Whole electrons as constraints: HOP⁺ as the P–O bond stretches, (5e, 5o)

The model geometry is Cs, with these bond lengths in Å: P–O 1.55; O–H 0.98. Angle: H–O–P 128°. From there P–O is set to r = 1.55, 3.1, 3.9 and 5 Å, the pieces moving rigidly. At each point H is the Coulomb Hamiltonian of 5 electrons in the 5 active orbitals of a ²A′ CASSCF/cc-pVDZ solution, with 9 inner orbitals (7 a′, 2 a″) kept full. This finite model is defined by its integrals in double precision, and its lower bounds say nothing about the continuum.

The active orbitals are rotated to diagonalize their Löwdin population on one side of the bond, A (O and H), assigned to A if that exceeds ½, and made natural within each side. At 5 Å, A has orbital 1 of these (Cs labels):
1 (a′): O 2p
2 (a′): P 3s
3 (a′): P 3p
4 (a′): P 3p
5 (a″): P 3pπ

E(r) is H's lowest doublet eigenvalue, in millihartree (mEh) from −415.890 hartree, and the stretching energy is E(5 Å) − E(1.55 Å). Do the density-matrix lower bounds share out fractions of an electron, and what does it buy to forbid that?

Energy bounds are rounded outwards (lower ones down, upper ones up). The gaps and percentages that follow come from the printed numbers, and are rounded up where marked ≤.

⟨H⟩ is linear in the one- and two-electron density matrices (the moments), so its minimum under conditions that every state obeys is a lower bound, here certified in interval arithmetic. The minimizing moments are called the optimum. With annihilators a, occupations n = a†a and their total N, ⟨B†B⟩ ≥ 0 for any linear combination B of monomials aa (D), a†a† (Q) or a†a (G). For aaa (T1) or a†aa (T2), the three-electron terms cancel in ⟨B†B + BB†⟩ ≥ 0. With S_z = S = 1/2, the sum rules are ⟨X(N↑ − 3)⟩ = ⟨X(N↓ − 2)⟩ = ⟨XS₊⟩ = 0 for X = 1 or a†a.

A count K, meaning a sum of occupations with integer coefficients, has integer eigenvalues, so ⟨(K − j)(K − j − 1)⟩ ≥ 0 for every whole j. This cut is linear in the moments. It says that if ⟨K⟩ has the fractional part f, then K's variance is at least f(1 − f), where G only asks for 0.

Full CI gives a numerically exact trial state Ψ, and a stretching energy of 141.559 mEh. Each lower bound below is followed by its gap to the trial energy, as a share of that. N_A counts the active electrons on A, and is listed by its mean and variance (rounded and uncertified).
r | E ≤ | N_A in Ψ | E ≥ by DQG | its N_A | E ≥ by DQG+T1+T2 | its N_A
1.55 Å | 0.041 | 1.251, 0.389 | −0.748 (0.56%) | 1.251, 0.388 | 0.040 (≤ 0.00071%) | 1.251, 0.389
3.1 Å | 132.903 | 0.996, 0.010 | 129.90 (2.1%) | 0.997, 0.010 | 132.901 (≤ 0.0015%) | 0.996, 0.010
3.9 Å | 138.511 | 1.000, 0.001 | 135.51 (2.1%) | 1.000, 0.001 | 138.510 (≤ 0.00071%) | 1.000, 0.001
5 Å | 141.600 | 1.000, 0.000 | 138.60 (2.1%) | 1.000, 0.000 | 141.599 (≤ 0.00071%) | 1.000, 0.000
At 5 Å neither optimum clearly breaks the cut for N_A, but other counts can still be too sharp.

At 5 Å, Ψ has the leading weights |12110⟩ 0.981, |10112⟩ 0.016, |11102⟩ 0.0029 (digits are occupations), and the mean occupations 1.00, 1.97, 1.00, 1.00, 0.04. The DQG optimum has 1.00, 1.95, 1.00, 0.99, 0.06. A search over coefficients 0 and ±1 now adds, at first one at a time, cuts that are violated by over 0.001 (n with no arrow counts both spins). Each line describes the optimum under the cuts above it, only the first few are shown, and a sum marked ≈ was taken before rounding. From DQG, each line's cut is the best of up to six tried.

From DQG, where E ≥ 138.60:
K = n₁↓ + n₂↑ + n₃↓ + n₄↓ + n₅↓ − n₂↓ − n₃↑ − n₄↑ − n₅↑ has the mean −0.679 and the variance 0.191, below 0.321×0.679 = 0.218 (in Ψ, −0.663 and 0.231). Imposing ⟨K(K + 1)⟩ ≥ 0 gives E ≥ 138.97, with 12% of the gap closed.
K = n₂↑ + n₃↓ + n₅↓ has the mean 1.1668 and the variance 0.1310, below 0.1668×0.8332 = 0.1390 (in Ψ, 1.1691 and 0.1415). Imposing ⟨(K − 1)(K − 2)⟩ ≥ 0 gives E ≥ 139.03, with 14% of the gap closed so far.
K = n₁↓ + n₂↓ − n₂↑ has the mean 0.6801 and the variance 0.2132, below 0.6801×0.3199 = 0.2176 (in Ψ, 0.6647 and 0.2239). Imposing ⟨K(K − 1)⟩ ≥ 0 gives E ≥ 139.17, with 19% of the gap closed so far.
K = n₂↑ + n₄ has the mean 1.9739 and the variance 0.0178, below 0.9739×0.0261 = 0.0254 (in Ψ, 1.9809 and 0.0198). Imposing ⟨(K − 1)(K − 2)⟩ ≥ 0 gives E ≥ 139.21, with 20% of the gap closed so far.

At 3.1 Å, the orbitals are 1 [O 2p, a′], 2 [P 3s, a′], 3 [P 3p, a′], 4 [P 3p, a′] and 5 [P 3pπ, a″], with the first on A. Ψ has the leading weights |12110⟩ 0.970, |10112⟩ 0.016, |02210⟩ 0.0051, |22010⟩ 0.0023, and the mean occupations 1.00, 1.97, 1.00, 1.00, 0.04. The DQG optimum has 1.00, 1.95, 1.00, 1.00, 0.06.

From DQG, where E ≥ 129.90:
K = n₁↑ + n₂↑ − n₂↓ has the mean 0.320 and the variance 0.201, below 0.320×0.680 = 0.218 (in Ψ, 0.336 and 0.224). Imposing ⟨K(K − 1)⟩ ≥ 0 gives E ≥ 130.40, with 17% of the gap closed.

The lower bounds after up to 27 such cuts each (at most 12 a round), with the share of each gap that the cut for N_A alone closes, and that all of them close (– if the search found none violated by over 0.001 at the start, or there was no gap):
r | DQG and cuts | N_A alone | all cuts | DQG+T1+T2 and cuts | N_A alone | all cuts
1.55 Å | −0.748 (0.56%) | – | – | 0.040 (≤ 0.00071%) | – | –
3.1 Å | 130.40 (1.8%) | – | 17% | 132.901 (≤ 0.0015%) | – | –
3.9 Å | 136.13 (1.7%) | – | 21% | 138.510 (≤ 0.00071%) | – | –
5 Å | 139.22 (1.7%) | – | 21% | 141.599 (≤ 0.00071%) | – | –

At 5 Å, DQG with cuts (5.7 s, the whole search included) is still looser than DQG+T1+T2 without (1.1 s). In this orbital space the stretching energy is at least 138.60 − 0.041 = 138.559 mEh by DQG, and at least 141.599 − 0.041 = 141.558 by DQG+T1+T2.